The 2pσ level of CB¹⁰⁺ at R = 0.4 bohr

An electron in ℝ³ has H = −½Δ − 6/r_A − 5/r_B in atomic units, with A and B fixed 0.4 apart. In ξ = (r_A+r_B)/0.4 and η = (r_B−r_A)/0.4, 2pσ has axial angular momentum m = 0, no node in ξ and one node in η. We enclose the 2pσ eigenvalue E.

Bounds are rounded outwards (lower ones down, upper ones up). Gaps and percentages come from the printed numbers, unless stated otherwise.

At R = 0 the level is the 2p state of charge 11, at −121/8. 1sσ and 2pσ never cross, so at large R they end at −18 (n = 1 on A) and −25/2 (n = 1 on B), 2pσ with parabolic numbers n₁ = 0, n₂ = 0.

With E = −(25/2)p², 2r_Ar_B(H−E) splits into
X = −∂(ξ²−1)∂ + p²(ξ²−1) − 4.4ξ on ξ > 1 and Y = −∂(1−η²)∂ + p²(1−η²) − 0.4η on |η| < 1.
Let α be X's lowest eigenvalue, and β Y's second. Both grow with p, and they cancel at the p of 2pσ. So any p and λ with α ≥ λ ≥ −β prove E ≥ −(25/2)p², and the reverse inequalities prove the reverse.

For a lower bound take p = 1.28 and λ = −2.66, and put ν = 4.4/2p = 55/32 and x = 2.56(ξ−1). Expand in Laguerre functions, f = e^(−x/2) Σ cₖLₖ(x). X is the diagonal 5.12(k+1/2) − ν(ν−1) − 4.4, plus D†D with D = x d/dx + x/2 − 23/32. D†D is a sum of squares that link neighbouring k. Dropping the squares that reach k ≥ 2 can only lower X + 2.66. It leaves a diagonal tail ≥ 9.82 and this form, exact in the proof and rounded here:
−0.4154c₀² + 4.705c₁² + (0.7188c₀ + c₁)².
Gaussian elimination, here and below on the exact form, gives the pivots 0.101 (c₀), 0.602 (c₁). Each negative one counts an eigenvalue under λ, and with no negative pivot, α ≥ −2.66.

On series Σ (2l+1)uₗPₗ(η) of Legendre polynomials, Y − 2.66 has the form Σ [(2l+1)(l²+l−3.06)uₗ² + 0.4(l+1)(uₗ−uₗ₊₁)² + 1.6384(l+1)(l+2)(uₗ−uₗ₊₂)²/(2l+3)]. Dropping the squares that reach l ≥ 5 leaves a tail ≥ 26.94 and this symmetric 5×5 band matrix:
l | diagonal | to l+1 | to l+2 | pivot
0 | −1.568 | −0.4 | −1.092 | −1.57
1 | −0.01392 | −0.8 | −1.966 | 0.0881
2 | 20.60 | −1.2 | −2.809 | 18.3
3 | 67.35 | −1.6 | – | 14.5
4 | 156.9 | – | – | 156
With one negative pivot, β ≥ 2.66 and E ≥ −(25/2)(1.28)² ≥ −20.48.

For an upper bound keep every square, but set the coefficients with k ≥ 2 or l ≥ 5 to zero, which can only raise α and β. At p = 1.27, λ = −2.67 and ν = 220/127, X + 2.67 gives
−0.4585c₀² + 4.621c₁² + (0.7323c₀ + c₁)² + (−0.2677c₁)²,
which is about −0.30 at (c₀, c₁) = (6, −1), so α < −2.67. Y − 2.67 gives Σ [(2l+1)(l²+l−3.07)uₗ² + 0.4(l+1)(uₗ−uₗ₊₁)² + 1.6129(l+1)(l+2)(uₗ−uₗ₊₂)²/(2l+3)]:
l | diagonal | to l+1 | to l+2 | pivot
0 | −1.595 | −0.4 | −1.075 | −1.59
1 | −0.07452 | −0.8 | −1.935 | 0.0258
2 | 20.49 | −1.2 | −2.765 | 10.3
3 | 70.83 | −1.6 | – | −237
4 | 163.1 | – | – | 163
With 2 negative pivots, β < 2.67 and E < −20.16.

Keeping N Laguerre and L Legendre terms, and tuning p, gives these bounds on E. The spreads are the distances between the two bounds on α, and on β, at the true p.
N | L | α spread | β spread | lower | upper | gap/(−E) | time
0 | 0 | – | – | −33.4 | none | – | 8 ms
2 | 3 | 0.001 | 0.6 | −26.1 | −20.2 | 29% | 8 ms
2 | 5 | 0.001 | 0.001 | −20.375 | −20.359 | 0.079% | 6 ms
3 | 7 | 4×10⁻⁵ | 2×10⁻⁷ | −20.36209 | −20.36184 | 0.0012% | 7 ms
4 | 7 | 2×10⁻⁶ | 2×10⁻⁷ | −20.361930 | −20.361912 | 8.8×10⁻⁵% | 7 ms
5 | 7 | 2×10⁻⁷ | 2×10⁻⁷ | −20.3619202 | −20.3619173 | 1.4×10⁻⁵% | 8 ms
6 | 9 | 3×10⁻⁸ | 1×10⁻¹¹ | −20.36191800 | −20.36191780 | 9.8×10⁻⁷% | 7 ms
The first row, with no squares, solves 2p + 2.2/p − 4.84/p² = 2.8. With long cuts but one whole group of squares omitted, the bound is −26.8 without p²(1−η²) (32% too low), −23.5 without 0.4(1−η) (15% too low) and −22.8 without D†D (12% too low).

Uncertified, the eigenfunctions of X and Y for 2pσ have ⟨ξ⟩ = 1.501, ⟨ξ²⟩ = 2.484, ⟨η⟩ = −0.141 and ⟨η²⟩ = 0.612. So ⟨1/r_A⟩ = 5(1.501 − 0.141)/(2.484 − 0.612) = 3.63, ⟨1/r_B⟩ = 5(1.501 + 0.141)/(2.484 − 0.612) = 4.39. Their unrounded values give ⟨−½Δ⟩ = 23.3 and, by the virial theorem, dE/dR = −7.5.

Stretching CB¹⁰⁺ in 2pσ, cuts that reach a gap of 0.01% before rounding give:
R | p | N | L | E
0.2 | 0.59 | 3 | 4 | [−17.411, −17.409]
0.4 | 1.3 | 3 | 6 | [−20.363, −20.361]
0.6 | 1.9 | 3 | 6 | [−20.679, −20.678]
1 | 3.0 | 2 | 7 | [−18.528, −18.526]
1.5 | 4.3 | 2 | 8 | [−16.530, −16.528]
3 | 8.1 | 2 | 11 | [−14.503, −14.501]
At R = 0.6 the level is below both its limits, so neither −121/8 nor −25/2 bounds it from below.